Heisenberg network of five spins with a mode that reaches two spins

With Pauli matrices X, Y, Z, and no cut-off on the quanta, whose energy is the unit,
H = h + a†a + gV(a + a†), g = 1,
h = X₁X₂ + Y₁Y₂ + Z₁Z₂ + X₁X₄ + Y₁Y₄ + Z₁Z₄ + X₂X₃ + Y₂Y₃ + Z₂Z₃ + X₂X₅ + Y₂Y₅ + Z₂Z₅ + X₃X₄ + Y₃Y₄ + Z₃Z₄ + X₃X₅ + Y₃Y₅ + Z₃Z₅ + X₄X₅ + Y₄Y₅ + Z₄Z₅,
V = Z₃ + Z₅.
Enclose the lowest energy E.

Bounds, which may include a small safety margin, are rounded outwards (lower ones down, upper ones up). Gaps come from the printed numbers.

h has the lowest level −9.000. With |A|² = A†A, dropping |a + gV|² leaves h − V² ≥ −12.009, where
V² = 2 + 2Z₃Z₅.
The bound ignores the commutators
C = [h, V] = −2i(X₂Y₃ − Y₂X₃ + X₂Y₅ − Y₂X₅ − X₃Y₄ + Y₃X₄ + X₄Y₅ − Y₄X₅),
D = [V, C] = −4(X₂X₃ + Y₂Y₃ + X₂X₅ + Y₂Y₅ + X₃X₄ + Y₃Y₄ + X₄X₅ + Y₄Y₅),
C†C = 32 − 8(Z₂Z₃ + Z₂Z₅ + Z₃Z₄ + Z₄Z₅) + 16(X₂X₄ + Y₂Y₄ + X₃X₅ + Y₃Y₅) − 8(X₂X₃Y₄Y₅ + X₂Y₃Y₄X₅ + Y₂X₃X₄Y₅ + Y₂Y₃X₄X₅) + 16(X₂Y₃X₄Y₅ + Y₂X₃Y₄X₅).

Eigenstates have ⟨[H, Va]⟩ = ⟨(C − V)a − gV²⟩ = 0. Adding cg times this and its adjoint turns the square into |a + g(1 − c)V − gcC|², and leaves h − g²[(1 + c²)V² − c(1 − c)D + c²C†C]. Its lowest level, a lower bound on E for any c, is at least −11.761 at c = 0.02, −11.665 at 0.03, −11.528 at 0.05, −11.566 at 0.1 and −12.295 at 0.15 (near the best of eleven values tried, 9 ms in all). For c = 0.05 the operator is
h − 1.0025V² + 0.0475D − 0.0025C†C = −2.085 + X₁X₂ + Y₁Y₂ + Z₁Z₂ + X₁X₄ + Y₁Y₄ + Z₁Z₄ + 0.81(X₂X₃ + Y₂Y₃ + X₂X₅ + Y₂Y₅ + X₃X₄ + Y₃Y₄ + X₄X₅ + Y₄Y₅) + 1.02(Z₂Z₃ + Z₂Z₅ + Z₃Z₄ + Z₄Z₅) − 0.04(X₂X₄ + Y₂Y₄) + 0.96(X₃X₅ + Y₃Y₅) − 1.005Z₃Z₅ + 0.02(X₂X₃Y₄Y₅ + X₂Y₃Y₄X₅ + Y₂X₃X₄Y₅ + Y₂Y₃X₄X₅) − 0.04(X₂Y₃X₄Y₅ + Y₂X₃Y₄X₅).

The adiabatic bound works with the coordinate q = (a + a†)/2 instead. The zero-point energy of an oscillator of frequency κ gives a†a ≥ (1 − κ²)q² − (1 − κ)/2, and what is left can be minimized at each q. The lowest level of h + 2qV is concave in q, so it lies above its chords, and its slope is at most 4 in size. At q = 0, ±0.4, …, ±2.4 it is at least −9.001, −10.016, −11.215, −12.526, −13.911, −15.346, −16.815. With κ = 0.1 the worst piece is −8.171 − 3.5875q + 0.99q² − 0.45, at q ≈ 1.812, so E ≥ −11.872. A finer and wider grid gives −11.866 at κ = 0.1, and a coherent state at q = 1.8 gives E ≤ −11.382.

Ritz gives −9.902 with 1 quantum, −10.458 with 2, −11.059 with 4, −11.391 with 8 and −11.4158731 with 16. From below, E ≥ x if every 32×32 pivot Fₙ = h + n − x − (n + 1)g²VFₙ₊₁⁻¹V is positive, where a completed square shows Fₙ ≥ n/2 for large n. With that and Ritz at 34 quanta, E is in [−11.4158748, −11.4158747] (60 ms). Relative to the shift from h's level (≈ 2.42) the gaps are 25% (square), 4.6% (commutator) and 19% (adiabatic).

uncertified means | h | V² | D | C†C
lowest level at c = 0 | −8.72 | 3.29 | 14.18 | 51.00
at c = 0.05 | −8.48 | 3.47 | 11.91 | 55.39
Ritz state, with ⟨a†a⟩ ≈ 3.2 | −8.20 | 3.58 | 10.08 | 62.64

As g varies, with the lower bounds on the left:
g | square | commutator (c) | adiabatic (κ) | E | coherent state
0.25 | −9.169 | −9.107 (0.1) | −9.320 (0.7) | [−9.094, −9.093] | −9.081
0.5 | −9.692 | −9.464 (0.1) | −9.780 (0.35) | [−9.423, −9.422] | −9.386
0.75 | −10.618 | −10.201 (0.1) | −10.553 (0.15) | [−10.137, −10.136] | −10.093
1 | −12.009 | −11.528 (0.05) | −11.866 (0.1) | [−11.416, −11.415] | −11.382
1.5 | −16.377 | −15.892 (0.05) | −16.324 (0.05) | [−15.841, −15.840] | −15.826
2 | −22.954 | −22.590 (0.03) | −23.059 (0) | [−22.564, −22.563] | −22.556